Is there a gap in a qubit chain with the move 011 ↔ 110?

Each site of an infinite chain has the states |0⟩, |1⟩, and H = Σhᵢ, where hᵢ acts on 3 consecutive sites as P₁ + P₂, with orthogonal projectors on
P₁: |011⟩ − 2|110⟩
P₂: the span of |010⟩, |100⟩
Bound Δ, the infimum of the positive spectrum over all finite defects and domain walls between zero-energy states.

All bounds are rounded outwards (lower ones down, upper ones up). The percentage width comes from the printed bounds, as does the percentage after “at least”, which is rounded down.

The moves conserve the count N(1). Up to period 3, the repeating patterns on which no term acts are 0 and 1.

Upper bounds. H maps a finite defect in such patterns only to other shapes and positions of it, and any positive level among these is at least Δ (z is the Bloch phase per step, tried at ±1). A search of hundreds of defects for low levels gave these examples:
- …000 1 000… cannot move. On it H = 2.
- …000 11 000… only hops, in steps of 1. On it 5H = 10 − 2z − 2z⁻¹. At z = 1 this is 6/5.
- …111 0 111… only hops, in steps of 2. On it 5H = 5 − 2z − 2z⁻¹. At z = 1 this is 1/5.
- …000 111… reaches more than 1000 shapes. Keeping 3, 10, 40, 200, 1000 of them, always adding the narrowest neighbour (widths up to 4, 7, 10, 13, 17), and minimizing ⟨H²⟩/⟨H⟩, which ignores zero modes, gives Δ ≤ 0.403, 0.0915, 0.0315, 0.0238, 0.02259.

On 4 sites, h₁+h₂ splits the strings on which it acts into connected classes:
0010 (and 4 more with this spectrum): 1
0011 0110 1100: [[1,−2,0], [−2,5,−2], [0,−2,9]]/5, characteristic polynomial (x − 1)(25x² − 50x + 1), eigenvalues (5 − 2√6)/5, 1, (5 + 2√6)/5
0100: 2
0111 1101 (and 1 more with this spectrum): [[1,−2], [−2,4]]/5, eigenvalues 0, 1

On 5 sites, h₁+h₂+h₃ has these classes:
00010 (and 4 more with this spectrum): 1
00011 00110 01100 11000: [[1,−2,0,0], [−2,5,−2,0], [0,−2,10,−2], [0,0,−2,9]]/5, characteristic polynomial (x − 1)(25x³ − 100x² + 97x − 2), eigenvalues 0.0211, 1, 1.59, 2.39
00100 (and 5 more with this spectrum): 2
00111 01101 11001: [[1,−2,0], [−2,5,−2], [0,−2,9]]/5, characteristic polynomial (x − 1)(25x² − 50x + 1), eigenvalues (5 − 2√6)/5, 1, (5 + 2√6)/5
01011 01110 11010 (and 1 more with this spectrum): [[6,−2,0], [−2,5,−2], [0,−2,9]]/5, eigenvalues 3/5, 7/5, 2
01111 11011 11110: [[1,−2,0], [−2,5,−2], [0,−2,4]]/5, eigenvalues 0, 3/5, 7/5
10111 11101: [[1,−2], [−2,4]]/5, eigenvalues 0, 1

Lower bounds. Let εₘ be the least nonzero level of m consecutive terms with open ends. Terms more than 2 apart commute, so their products are ≥ 0, and ‖h‖ ≤ 1. Squaring the block and adding its translates, as Knabe did, then gives Δ ≥ (mεₘ − 2²)/(m − 2), which no length below makes positive. More flexibly, a semidefinite program makes Σᵢⱼhᵢhⱼ/(m − |i − j|) − γΣhᵢ/m + Y⊗1 − 1⊗Y ≥ 0 on the block, where Y acts on the excited states of m − 1 terms, within each class of strings that they connect. Over all translates Y cancels and only distant products are missing, so H² ≥ γH and Δ ≥ γ.
m | largest matrix | εₘ ≥ | in the class of | unknowns in Y | γ | seconds
3 | 4 | 0.0202 | 00111 | 14 | fails (≈ −0.30) | 0.03
4 | 6 | 0.0209 | 001111 | 43 | fails (≈ −0.0085) | 0.05
5 | 10 | 0.0209 | 0011111 | 119 | fails (≈ −0.0016) | 0.09
6 | 15 | 0.0208 | 00111111 | 321 | 0.0203 | 0.6
7 | 21 | 0.0208 | 001111111 | 867 | 0.0209 | 1
8 | 35 | 0.0208 | 0011111111 | 2367 | 0.02207 | 5
9 | 56 | 0.0208 | 00111111111 | 6545 | 0.02237 | 46

What mattered at m = 7. Each version of that inequality is limited by a worst block state (uncertified), whose products at distance 0, 1, … add up to about the best γ, in units of its energy. With Y = 0 it has 44, 51, 2, 3, ≈0, <1, ≈0% of its energy on successive terms, whereas Y forces equal shares.
version | % of its energy in the leading parts of h | products by distance | γ
Y = 0 | P₁: 56, P₂: 44 | 1.000, −1.054, −0.149, 0.057, ≈0, 0.002, ≈0 | none
no products beyond distance 2 | P₁: 64, P₂: 36 | 1.000, −0.967, −0.080 | none
full | P₁: 63, P₂: 37 | 1.0000, −1.0092, −0.0069, 0.0329, 0.0031, 0.0010, 0.0001 | 0.0209

So 0.02237 ≤ Δ ≤ 0.02259, a width of 0.97% of the upper bound. The level ε₉ ≤ 0.0209, with 45, 51, 1, 3, <1, <1, ≈0, ≈0, ≈0% of its energy on successive terms, lies at least 6.5% below Δ: the ends put it inside the bulk gap.